Lower bounds from smaller clusters, for charges (+2, +1, −1, −2, −1) of masses (5, 5, 5, 2, 1) in a plane

Five point charges move in a continuous plane, with H = Σ pᵢ²/2mᵢ + Σᵢ<ⱼ qᵢqⱼ/rᵢⱼ and ħ = 1. Particles 1 to 5 have charges +2, +1, −1, −2, −1 and masses 5, 5, 5, 2, 1. E is the bottom of the spectrum, at zero total momentum. Labels such as 13 name groups of particles. Bound E by splitting H.

Bounds are rounded outwards (lower ones down, upper ones up). Gaps, and percentages of them, come from the printed numbers.

If H is split into pieces, E is at least the sum of their ground energies. An attraction −g/r with kinetic energy νk²/2, where the momentum k is conjugate to the separation, has the ground energy −2g²/ν. An isolated pair has ν = 1/mᵢ + 1/mⱼ:
attracting pairs | g | ν | energy alone
13 | 2 | 0.4 | −20
14 | 4 | 0.7 | −320/7
15 | 2 | 1.2 | −20/3
23 | 1 | 0.4 | −5
24 | 2 | 0.7 | −80/7
25 | 1 | 1.2 | −5/3

Drop the repulsions (12, 34, 35, 45) and divide each particle's kinetic energy equally among its attractions. Rounded down, the pairs get ν₁₃ = ν₂₃ = 1/6; ν₁₄ = ν₂₄ = 0.3166; ν₁₅ = ν₂₅ = 17/30, so E ≥ −2[4/(1/6) + 16/0.3166 + 4/(17/30) + 1/(1/6) + 4/0.3166 + 1/(17/30)] ≥ −203.99. Better, particle 1 gives 0.48 to 13 and 0.52 to 14; 2 gives 0.35 to 23 and 0.65 to 24; 3 gives 0.74 to 13 and 0.26 to 23; 4 gives 0.77 to 14 and 0.23 to 24; 5 gives 0.67 to 15 and 0.33 to 25. Then ν₁₃ = 0.244; ν₁₄ = 0.489; ν₁₅ = 0.67; ν₂₃ = 0.122; ν₂₄ = 0.245; ν₂₅ = 0.33, and E ≥ −2[4/0.244 + 16/0.489 + 4/0.67 + 1/0.122 + 4/0.245 + 1/0.33] ≥ −165.28.

At zero total momentum p₁ can be eliminated, and any combination Σcₙpₙ with cⱼ − cᵢ = 1 (and c₁ = 0) is conjugate to the separation of i and j. A semidefinite program picks
k₁₃ = 0.449p₂ + p₃ + 0.229p₄ + 0.357p₅, ν₁₃ = 0.322
k₁₄ = 0.392p₂ + 0.245p₃ + p₄ + 0.273p₅, ν₁₄ = 0.623
k₁₅ = 0.087p₂ + 0.06p₃ + 0.043p₄ + p₅, ν₁₅ = 0.789
k₂₃ = −0.611p₂ + 0.389p₃ − 0.097p₄ − 0.117p₅, ν₂₃ = 0.1916
k₂₄ = −0.625p₂ − 0.145p₃ + 0.375p₄ − 0.176p₅, ν₂₄ = 0.396
k₂₅ = −0.126p₂ − 0.015p₃ − 0.018p₄ + 0.874p₅, ν₂₅ = 0.403
To three decimals, Σνk² is 0.399p₂² + 0.4p₃² + 0.699p₄² + 1.199p₅² + 0.399p₂·p₃ + 0.399p₂·p₄ + 0.4p₂·p₅ + 0.4p₃·p₄ + 0.4p₃·p₅ + 0.4p₄·p₅, and twice the kinetic energy is 0.4p₂² + 0.4p₃² + 0.7p₄² + 1.2p₅² + 0.4p₂·p₃ + 0.4p₂·p₄ + 0.4p₂·p₅ + 0.4p₃·p₄ + 0.4p₃·p₅ + 0.4p₄·p₅. Unrounded, the latter minus the former is positive semidefinite. So E ≥ −2[4/0.322 + 16/0.623 + 4/0.789 + 1/0.1916 + 4/0.396 + 1/0.403] ≥ −121.96.

A triple can also keep part of a repulsion. Each takes a positive part of the kinetic form, which fixes its three ν (rounded here, with their shares of the isolated values; the rest of each is spent in triples that lack that pair). Its energy is at least inf (hφ)/φ for its Hamiltonian h and any φ > 0 (Barta). Here log φ is a polynomial of 255 terms in compactified distances, and Bernstein expansions verify the infimum. With optimized shares:
134: potential −1.78/r₁₃ − 1.72/r₁₄ + 2/r₃₄, with ν₁₃ = 0.3124 (78%), ν₁₄ = 0.2774 (40%), ν₃₄ = 0.1859 (27%). Its pair 14 alone would have −21.33, and the triple is above −22.397.
145: potential −0.88/r₁₄ − 2/r₁₅ + 1.98/r₄₅, with ν₁₄ = 0.1585 (23%), ν₁₅ = 0.8159 (68%), ν₄₅ = 0.5544 (37%). Its pair 15 alone would have −9.805, and the triple is above −9.907.
235: potential −0.52/r₂₃ − 0.98/r₂₅ + 1/r₃₅, with ν₂₃ = 0.1453 (36%), ν₂₅ = 0.5087 (42%), ν₃₅ = 0.2206 (18%). Its pair 25 alone would have −3.776, and the triple is above −3.844.
245: potential −0.02/r₂₅ + 0.02/r₄₅, with ν₂₄ = 0.00002 (0.0029%), ν₂₅ = 0.01955 (1.6%), ν₄₅ = 0.01825 (1.2%). With one attraction only, the hydrogenic formula in the unrounded ν puts it above −0.0410.
123: potential −0.22/r₁₃ − 0.48/r₂₃ + 0.3/r₁₂, with ν₁₃ = 0.05444 (14%), ν₂₃ = 0.13913 (35%), ν₁₂ = 0.02810 (7.0%). Its pair 23 alone would have −3.312, and the triple is above −3.389.
124: potential −1.4/r₁₄ − 2/r₂₄ + 1.7/r₁₂, with ν₁₄ = 0.2617 (37%), ν₂₄ = 0.5215 (75%), ν₁₂ = 0.1136 (28%). Its pair 24 alone would have −15.34, and the triple is above −18.644.
No attraction goes to 135, 234 or 125. So E ≥ −22.397 − 9.907 − 3.844 − 0.0410 − 3.389 − 18.644 ≥ −58.23.

From above, 300 correlated Gaussians give E ≤ −52.11, in ball arithmetic. Relative to that energy:
pieces | E ≥ | gap | seconds
pairs, equal shares | −203.99 | 291% | –
pairs, tuned shares | −165.28 | 217% | –
pairs, mixed momenta | −121.96 | 134% | 0.05
triples | −58.23 | 12% | 300
Thus −58.23 ≤ E ≤ −52.11, from the row for triples. Triples close 91% of the gap that pairs leave.

The rest is uncertified. The triples' own trial energies add up to −57.36, so up to about 14% of their gap comes from bounding them, and the rest from the splitting. With the repulsions dropped, the best triples would give about −117. In the Gaussian state the repulsion is 12.1 (12), 14.0 (34), 0.0295 (35) and 0.0590 (45), or 37% of the pairs' gap of 69.85. Each triple's mean in that state exceeds its bound. The last column is the loss, relative to |E|, of the best splitting without that triple and its copies.
triple | mean | excess, over all copies | loss without it
134 | −20.443 | 1.954 | 30%
145 | −9.360 | 0.547 | 11%
235 | −2.960 | 0.884 | 2.9%
245 | 0.0006 | 0.0416 | under 0.5%
123 | −2.814 | 0.575 | 1.0%
124 | −16.535 | 2.109 | 25%

The relaxations' optimal ⟨1/r⟩, beside the Gaussian state's:
pairs | coupling | pairs' optimum | triples' optimum | Gaussians
12 | +2 | dropped | 6.2 | 6.07
13 | −2 | 24.8 | 13 | 10.4
14 | −4 | 25.7 | 19 | 21.3
15 | −2 | 10.1 | 2.6 | 0.0295
23 | −1 | 20.9 | 12 | 9.46
24 | −2 | 20.2 | 10 | 7.35
25 | −1 | 9.93 | 3.1 | 0.0295
34 | +2 | dropped | 6.0 | 6.98
35 | +1 | dropped | 1.5 | 0.0295
45 | +2 | dropped | 1.1 | 0.0295